Counting the levels of a sum of two powers

In the continuum in three dimensions, H = −∇² + V(r) (ħ = 1, mass ½), with V(r) = √r − 15/√r. For E = −1, −2 and −4, limit the number N(ℓ) of levels below E with angular momentum ℓ, and the total Σ(2ℓ + 1)N(ℓ).

Limits and their constants are rounded outwards to the digits shown (lower ones down, upper ones up), before being turned into whole counts. The tables' limits and the percentages come from the printed numbers.

In t = ln r, N(ℓ) counts the levels of −d²/dt² − q below −λ², where λ = ℓ + ½ and q = r²(E − V). At E = −1, q = 15r^(3/2) − r² − r^(5/2), which peaks at r ≈ 6.9 and vanishes at 11.6. As q ≤ 99.21 ≤ 10.5², only ℓ ≤ 9 can count (Hardy). Each nodal interval needs its own share of ∫q₊^p dt, where q₊ = max(q, 0) (Bargmann for p = 1, otherwise Glaser–Martin–Grosse–Thirring):
∫q₊ dt ≈ 144.484, times 1/2, gives N ≤ 72.25/λ
∫q₊² dt ≈ 9643.1, times 3/16, gives N ≤ 1809/λ³
∫q₊⁴ dt ≈ 6.5393×10⁷, times 945/8192, gives N ≤ 7544000/λ⁷
∫√q₊ dt ≈ 22.450, times 2/π, gives N ≤ 14.30, as V is monotonic (Calogero–Cohn)
Solvable wells in t, with y ∝ r^b, give both limits. Morse's c + A(2y − y²) has ⌈(√A − √(λ² − c))/|b| − ½⌉ levels. A negative count means none. Interval arithmetic proves:
(a) Aimed at ℓ = 0, y = (r/6.9)^(3/2) allows q ≥ 99(2y − y²), so N ≥ ⌈6.133 − 2λ/3⌉.
(b) Aimed at ℓ = 0, y = (r/6.9)^(5/4) allows q ≤ 100(2y − y²), so N ≤ ⌈7.500 − 4λ/5⌉.
The table has the three integral limits that depend on λ, which are to be rounded down, and the lettered ones, which are to be rounded up. Then come the range that all the limits prove, Calogero and Cohn's included, and the true N from a validated node count.
ℓ | p=1 | p=2 | p=4 | (a) | (b) | proved | N
0 | 144.5 | 14500 | 966000000 | 5.79 | 7.10 | 6–8 | 7
1 | 48.2 | 536 | 442000 | 5.13 | 6.30 | 6–7 | 6
2 | 28.9 | 116 | 12400 | 4.46 | 5.50 | 5–6 | 5
3 | 20.7 | 42.2 | 1180 | 3.79 | 4.70 | 4–5 | 5
4 | 16.1 | 19.9 | 202 | 3.13 | 3.90 | 4 | 4
5 | 13.2 | 10.9 | 49.6 | 2.46 | 3.10 | 3–4 | 3
6 | 11.2 | 6.59 | 15.4 | 1.79 | 2.30 | 2–3 | 3
7 | 9.64 | 4.29 | 5.66 | 1.13 | 1.50 | 2 | 2
8 | 8.50 | 2.95 | 2.36 | 0.46 | 0.70 | 1 | 1
9 | 7.61 | 2.11 | 1.09 | −0.21 | −0.10 | 0 | 0
The total, 240, is bracketed by 6 + 18 + 25 + 28 + 36 + 33 + 26 + 30 + 17 = 219 and 8 + 21 + 30 + 35 + 36 + 44 + 39 + 30 + 17 = 260. For ℓ ≤ 9, Bargmann alone allows 1402, and all the integrals 651. Numerically, as λ rises from ½, N drops at λ ≈ 0.95, 2.39, 3.80, 5.19, 6.57, 7.93 and 9.29. These have Σλ ≈ 36.12 and Σλ³ ≈ 1793, which are 50% and 99% of their Lieb–Thirring limits, 72.25 and 1809.

At E = −2, q = 15r^(3/2) − 2r² − r^(5/2), which peaks at r ≈ 5.3 and vanishes at 9.00. As q ≤ 62.18 ≤ 8.5², only ℓ ≤ 7 can count. The integrals are about 91.800, 3842.9, 1.0240×10⁷ and 17.991, so N ≤ 45.91/λ, 720.6/λ³, 1182000/λ⁷ and 11.46.
(a) Aimed at ℓ = 5, y = (r/5.3)^(5/4) allows q ≥ −10.84 + 73(2y − y²), so N ≥ ⌈6.335 − 4√(λ² + 10.84)/5⌉.
(b) Aimed at ℓ = 0, y = (r/5.3)^(3/2) allows q ≥ 62(2y − y²), so N ≥ ⌈4.749 − 2λ/3⌉.
(c) Aimed at ℓ = 0, y = (r/5.3)^(5/4) allows q ≤ 63(2y − y²), so N ≤ ⌈5.850 − 4λ/5⌉.
ℓ | p=1 | p=2 | p=4 | (a) | (b) | (c) | proved | N
0 | 91.9 | 5770 | 152000000 | 3.67 | 4.41 | 5.45 | 5–6 | 5
1 | 30.7 | 214 | 69200 | 3.44 | 3.74 | 4.65 | 4–5 | 5
2 | 18.4 | 46.2 | 1940 | 3.02 | 3.08 | 3.85 | 4 | 4
3 | 13.2 | 16.9 | 184 | 2.49 | 2.41 | 3.05 | 3–4 | 3
4 | 10.3 | 7.91 | 31.7 | 1.87 | 1.74 | 2.25 | 2–3 | 3
5 | 8.35 | 4.34 | 7.77 | 1.20 | 1.08 | 1.45 | 2 | 2
6 | 7.07 | 2.63 | 2.42 | 0.50 | 0.41 | 0.65 | 1 | 1
7 | 6.13 | 1.71 | 0.89 | −0.22 | −0.26 | −0.15 | 0 | 0
The total, 123, is bracketed by 5 + 12 + 20 + 21 + 18 + 22 + 13 = 111 and 6 + 15 + 20 + 28 + 27 + 22 + 13 = 131.

At E = −4, q = 15r^(3/2) − 4r² − r^(5/2), which peaks at r ≈ 3.2 and vanishes at 5.56. As q ≤ 26.6 ≤ 5.5², only ℓ ≤ 4 can count. The integrals are about 40.118, 719.38, 350960 and 11.990, so N ≤ 20.06/λ, 134.9/λ³, 40490/λ⁷ and 7.64.
(a) Aimed at ℓ = 0, y = (r/3.2)^(5/4) allows q ≥ −1.15 + 27(2y − y²), so N ≥ ⌈3.656 − 4√(λ² + 1.15)/5⌉.
(b) Aimed at ℓ = 3, y = (r/3.7)^(5/4) allows q ≤ 2.36 + 26(2y − y²), so N ≤ ⌈3.580 − 4√(λ² − 2.36)/5⌉ for λ² > 2.36.
(c) Aimed at ℓ = 0, y = (r/4.2)^(5/4) allows q ≤ 34(2y − y²), so N ≤ ⌈4.165 − 4λ/5⌉.
ℓ | p=1 | p=2 | p=4 | (a) | (b) | (c) | proved | N
0 | 40.2 | 1080 | 5190000 | 2.70 | none | 3.77 | 3–4 | 3
1 | 13.4 | 39.98 | 2370 | 2.18 | none | 2.97 | 3 | 3
2 | 8.03 | 8.64 | 66.4 | 1.47 | 2.01 | 2.17 | 2–3 | 2
3 | 5.74 | 3.15 | 6.30 | 0.72 | 1.07 | 1.37 | 1–2 | 1
4 | 4.46 | 1.49 | 1.09 | −0.05 | 0.20 | 0.57 | 0–1 | 1
The total, 38, is bracketed by 3 + 9 + 10 + 7 = 29 and 4 + 9 + 15 + 14 + 9 = 51.

Where the rounded working above lands on a short decimal, the bound is taken one unit further out, to allow for the digits not shown.